3-state Potts model on the rhombohedral lattice of chains, with J₁, J₂, J₃, J₄ and J₅

The infinite rhombohedral lattice of chains consists of the integer points (x, y, z) with x − y ≡ z mod 3, with metric R² = 10x² + 10xy + 10y² + z². Each site has one of 3 colours s, and H = Σ J δ(sᵢ, sⱼ), counting each pair once, with couplings labelled by symmetry class.

class | R² | example | pairs per site
1 | 9 | (0,0,0) to (0,0,3) | 1
2 | 11 | (0,0,0) to (1,0,1) | 3
3 | 14 | (0,0,0) to (0,1,2) | 3
4 | 26 | (0,0,0) to (1,0,4) | 3
5 | 30 | (0,0,0) to (1,1,0) | 3

Bound the ground-state energy per site, E₀, for (J₁, J₂, J₃, J₄, J₅) = (6, 6, 4, −2, 5), (4, 3, −1, 1, −1) and (10, 3, 7, −3, −6).

With spatial averages P = ⟨δ(sᵢ, sⱼ)⟩, the energy per site is E = J₁P₁ + 3J₂P₂ + 3J₃P₃ + 3J₄P₄ + 3J₅P₅. An inequality that holds in every state of a small cluster can be averaged over all the cluster's symmetry images. That makes it a linear constraint on these moments in any configuration, periodic or not. Below, a, b, c, … are the values on a cluster's sites, in order, and brackets give the classes of their pairs. Each step adds a constraint that the last optimum violates, and minimizes E again. The steps were picked from a wider search, with the final certificate known.

For (6, 6, 4, −2, 5), E = 6P₁ + 18P₂ + 12P₃ − 6P₄ + 15P₅. Term by term, E ≥ −6 at the moments (P₁, P₂, P₃, P₄, P₅) = (0, 0, 0, 1, 0).
On the triangle a (0,0,0), b (1,1,0), c (1,0,4) [ac, bc in class 4; ab in 5], weights 1, 1, −1 give ⟨Σ N²⟩ = 3 − 4P₄ + 2P₅ ≥ 1, or L₁ = 1 − 2P₄ + P₅ ≥ 0. Here N is the total weight of the sites of one colour, and 3 integers with a given sum have the least Σ N² when as equal as possible. It was −1 at the last optimum; now linear programming gives E ≥ −3 at (0, 0, 0, 1/2, 0).
On the tetrahedron a (1,0,−2), b (0,0,0), c (1,1,0), d (1,0,1) [ad in 1; bd, cd in 2; ab, ac in 3; bc in 5], unit weights give ⟨Σ N²⟩ = 4 + 2P₁ + 4P₂ + 4P₃ + 2P₅ ≥ 4+1+1, or L₂ = −1 + P₁ + 2P₂ + 2P₃ + P₅ ≥ 0. It was −1; now E ≥ 3 at (0, 0, 1/2, 1/2, 0).
On the tetrahedron a (2,−1,0), b (0,0,0), c (1,1,0), d (1,0,1) [ad, bd, cd in 2; ab, ac, bc in 5], unit weights give ⟨Σ N²⟩ = 4 + 6P₂ + 6P₅ ≥ 4+1+1, or L₃ = −1 + 3P₂ + 3P₅ ≥ 0. It was −1; now E ≥ 5 at (0, 0, 1/3, 2/3, 1/3).
On the tetrahedron a (0,0,0), b (1,0,1), c (0,1,2), d (0,0,3) [ad in 1; ab, bc, cd in 2; ac, bd in 3], unit weights give ⟨Σ N²⟩ = 4 + 2P₁ + 6P₂ + 4P₃ ≥ 4+1+1, or L₄ = −1 + P₁ + 3P₂ + 2P₃ ≥ 0. It was −1/3, but (0, 1/6, 1/4, 7/12, 1/6) still reaches 5.
On the tetrahedron a (2,−1,0), b (0,0,0), c (1,1,0), d (1,0,4) [ad, bd, cd in 4; ab, ac, bc in 5], weights 1, 1, 1, −1 give ⟨Σ N²⟩ = 4 − 6P₄ + 6P₅ ≥ 1+1, or L₅ = 1 − 3P₄ + 3P₅ ≥ 0. It was −1/4; now E ≥ 11/2 at (0, 1/6, 1/4, 1/2, 1/6).
On a (1,0,−2), b (2,−1,0), c (0,0,0), d (1,1,0), e (1,0,1) [ae in 1; be, ce, de in 2; ab, ac, ad in 3; bc, bd, cd in 5], unit weights give ⟨Σ N²⟩ = 5 + 2P₁ + 6P₂ + 6P₃ + 6P₅ ≥ 4+4+1, or L₆ = −2 + P₁ + 3P₂ + 3P₃ + 3P₅ ≥ 0. It was −1/4; now E ≥ 6 at (0, 1/9, 1/3, 5/9, 2/9).
On a (0,1,−1), b (0,0,0), c (1,1,0), d (1,0,1), e (0,1,2) [ae in 1; ab, ac, bd, cd, de in 2; ad, be, ce in 3; bc in 5], unit weights give ⟨Σ N²⟩ = 5 + 2P₁ + 10P₂ + 6P₃ + 2P₅ ≥ 4+4+1, or L₇ = −2 + P₁ + 5P₂ + 3P₃ + P₅ ≥ 0. It was −2/9; now E ≥ 13/2 at (0, 1/6, 1/3, 1/2, 1/6).
The certificate is E − 13/2 = (1/2)L₃ + 2L₅ + (7/4)L₆ + (9/4)L₇ + 2P₁, in which no term is negative. From above, a search of periodic cells suggests colour 1 where 2x − 5y + 4z ≡ 0, 3 mod 18; colour 2 for 6, 9; otherwise colour 3 (6-site cell). Per cell 0 of 6, 3 of 18, 6 of 18, 9 of 18 and 3 of 18 pairs are alike, which matches the optimum, so E₀ = 13/2.
Relative to the ordering energy (a uniformly random configuration’s energy minus this one’s), 15 − 13/2 = 17/2, the gap went 147%, 112%, 41%, 18%, 18%, 12%, 5.9%, 0, and dropping one constraint reopens it to 5.9% (L₃), 5.9% (L₅), 8.2% (L₆) or 5.9% (L₇). For general couplings the multipliers are (J₂ − 2J₃ + J₄ + J₅)/2 on L₃, −J₄ on L₅, (4J₃ + 3J₄ + 3J₅ − 3J₂)/4 on L₆, (3J₂ − 3J₄ − 3J₅)/4 on L₇ and J₁ − J₃ on P₁. Varying J₄ alone, the proof holds for −3 ≤ J₄ ≤ 0. Below −3 the structure is beaten by colour 1 where 2x + y − 2z ≡ 0 mod 9; colour 2 for 3; otherwise colour 3 (3-site cell), with moments (0, 1/3, 0, 2/3, 1/3).

For (4, 3, −1, 1, −1), E = 4P₁ + 9P₂ − 3P₃ + 3P₄ − 3P₅. With L₁ to L₇, E ≥ −6 at (0, 0, 1, 0, 1).
On (1,0,−2), (0,0,0), (0,1,2) [ab, bc in 3; ac in 4], weights 1, −1, 1 give ⟨Σ N²⟩ = 3 − 4P₃ + 2P₄ ≥ 1, or L₈ = 1 − 2P₃ + P₄ ≥ 0. It was −1; now E ≥ −9/2 at (0, 0, 1/2, 0, 1).
On the parallelogram a (0,1,−1), b (0,0,0), c (0,1,2), d (0,0,3) [ac, bd in 1; ab, cd in 2; bc in 3; ad in 4], unit weights give ⟨Σ N²⟩ = 4 + 4P₁ + 4P₂ + 2P₃ + 2P₄ ≥ 4+1+1, or L₉ = −1 + 2P₁ + 2P₂ + P₃ + P₄ ≥ 0. It was −1/2; now E ≥ −4 at (0, 0, 2/3, 1/3, 1).
The certificate is E + 4 = 2L₈ + L₉ + 2P₁ + 7P₂ + 3(1 − P₅). Take colour 1 where z ≡ 0, 2, 4 mod 9; colour 2 for 1, 6, 8; otherwise colour 3 (9-site cell). Per cell 0 of 9, 0 of 27, 18 of 27, 9 of 27 and 27 of 27 pairs are alike, which matches the optimum, so E₀ = −4.
Relative to the ordering energy, 10/3 + 4 = 22/3, the gap went 27%, 6.8%, 0, and dropping one constraint reopens it to 27% (L₈) or 6.8% (L₉). The simpler choice of colour 1 where z ≡ 0, 2 mod 8; colour 2 for 4, 6; otherwise colour 3 (8-site cell) has moments (0, 0, 3/4, 1/2, 1), so the certificate's nonzero term is L₉ = 1/4, and it lies 1/4 above the lower bound.

For (10, 3, 7, −3, −6), E = 10P₁ + 9P₂ + 21P₃ − 9P₄ − 18P₅. With L₁ to L₉, E ≥ −24 at (0, 1/3, 0, 1, 1).
On (0,0,−3), (0,0,0), (1,0,1) [ab in 1; bc in 2; ac in 4], weights 1, 1, −1 give ⟨Σ N²⟩ = 3 + 2P₁ − 2P₂ − 2P₄ ≥ 1, or L₁₀ = 1 + P₁ − P₂ − P₄ ≥ 0. It was −1/3; now E ≥ −89/4 at (1/4, 1/4, 0, 1, 1).
The certificate is E + 89/4 = (19/4)L₄ + (21/4)L₁₀ + (23/2)P₃ + (15/4)(1 − P₄) + 18(1 − P₅). Take colour 1 where z ≡ 0 mod 4; colour 2 for 1; otherwise colour 3 (4-site cell). Per cell 1 of 4, 3 of 12, 0 of 12, 12 of 12 and 12 of 12 pairs are alike, which matches the optimum, so E₀ = −89/4.
Relative to the ordering energy, 13/3 + 89/4 = 319/12, the gap went 6.6%, 0, and dropping one constraint reopens it to 6.0% (L₄) or 6.6% (L₁₀). As P₂ = 1/4 + (1/4)L₄ − (1/4)L₁₀ − (1/2)P₃ + (1/4)(1 − P₄), any configuration within ε of E₀ has 1/4 − (1/21)ε ≤ P₂ ≤ 1/4 + (1/15)ε.

The searches whose results were kept took 0.03 s, with candidate clusters and inequalities already listed.